An entropy bound for a polygonal well

(a) A particle in the plane has H = −∇² + N² (ħ²/2m = 1), where N = max[|−3x|, |−2x − 3y|, |−2y|]. Enclose its lowest energy E₀.
(b) As in (a), with N = max[|−4x|, |−2x − 3y|].
(c) As in (a), with N = max[|−6x|, |−2x − 3y|].

Bounds are rounded outwards (lower ones down, upper ones up). Percentage gaps come from the rounded numbers as printed.

(a) Cut the polygon N ≤ 1 into triangles from the origin, which come in opposite pairs. Half of the polygon's sides are
  −3x = 1 from (−1/3, 1/2) to (−1/3, −1/9): area 11/108, |∇N|² = 9
  −2x − 3y = 1 from (−1/3, −1/9) to (1/4, −1/2): area 7/72, |∇N|² = 13
  −2y = 1 from (1/4, −1/2) to (1/3, −1/2): area 1/48, |∇N|² = 4
So its area is A = 2(11/108 + 7/72 + 1/48) = 95/216, and |∇N|² has the mean μ = 2(11/12 + 91/72 + 1/12)/(95/216) = 978/95.

The logarithmic Sobolev inequality and Gibbs's principle give βE₀ ≥ 2 + ln(πβ/Z) for every β > 0, where Z = ∫exp(−βN²) = A/β. The best β makes the right side 2. The logarithmic Sobolev bound is E₀ ≥ 2√(π/A) = 2√(216π/95) = 12√570·√π/95 > 5.34.

A maximum exceeds an average, so N² ≥ (1/3)(−3x)² + (2/3)(−2x − 3y)² = 17x²/3 + 8xy + 6y². With that oscillator's matrix M, E₀ ≥ √(tr M + 2√det M) = √(35/3 + 2√18) = √(35/3 + 6√2) > 4.48, which is worse.

The state exp(−aN²/2) has the energy μa + 1/a. The best width of the trial state gives E₀ ≤ 2√μ = 2√(978/95) = 2√92910/95 < 6.42.

So 5.34 ≤ E₀ ≤ 6.42, a gap of 17% of the upper bound. A grid gives about 5.65 (uncertified).

(b) Half of the polygon's sides are
  −4x = 1 from (−1/4, 1/2) to (−1/4, −1/6): area 1/12, |∇N|² = 16
  −2x − 3y = 1 from (−1/4, −1/6) to (1/4, −1/2): area 1/12, |∇N|² = 13
So its area is A = 2(1/12 + 1/12) = 1/3, and |∇N|² has the mean μ = 2(4/3 + 13/12)/(1/3) = 29/2.

The logarithmic Sobolev bound is E₀ ≥ 2√(π/A) = 2√(3π) = 2√3·√π > 6.13.

A maximum exceeds an average, so N² ≥ (1/2)(−4x)² + (1/2)(−2x − 3y)² = 10x² + 6xy + 9y²/2. With that oscillator's matrix M, E₀ ≥ √(tr M + 2√det M) = √(29/2 + 2√36) = √106/2 > 5.14, which is worse.

The best width of the trial state gives E₀ ≤ 2√μ = 2√(29/2) = √58 < 7.62.

So 6.13 ≤ E₀ ≤ 7.62, a gap of 20% of the upper bound. A grid gives about 6.49 (uncertified).

(c) Half of the polygon's sides are
  −6x = 1 from (−1/6, 4/9) to (−1/6, −2/9): area 1/18, |∇N|² = 36
  −2x − 3y = 1 from (−1/6, −2/9) to (1/6, −4/9): area 1/18, |∇N|² = 13
So its area is A = 2(1/18 + 1/18) = 2/9, and |∇N|² has the mean μ = 2(2 + 13/18)/(2/9) = 49/2.

The logarithmic Sobolev bound is E₀ ≥ 2√(π/A) = 2√(9π/2) = 3√2·√π > 7.51.

A maximum exceeds an average, so N² ≥ (3/4)(−6x)² + (1/4)(−2x − 3y)² = 28x² + 3xy + 9y²/4. With that oscillator's matrix M, E₀ ≥ √(tr M + 2√det M) = √(121/4 + 2√(243/4)) = √(121/4 + 9√3) > 6.77, which is worse.

The best width of the trial state gives E₀ ≤ 2√μ = 2√(49/2) = 7√2 < 9.90.

So 7.51 ≤ E₀ ≤ 9.90, a gap of 24% of the upper bound. A grid gives about 8.29 (uncertified).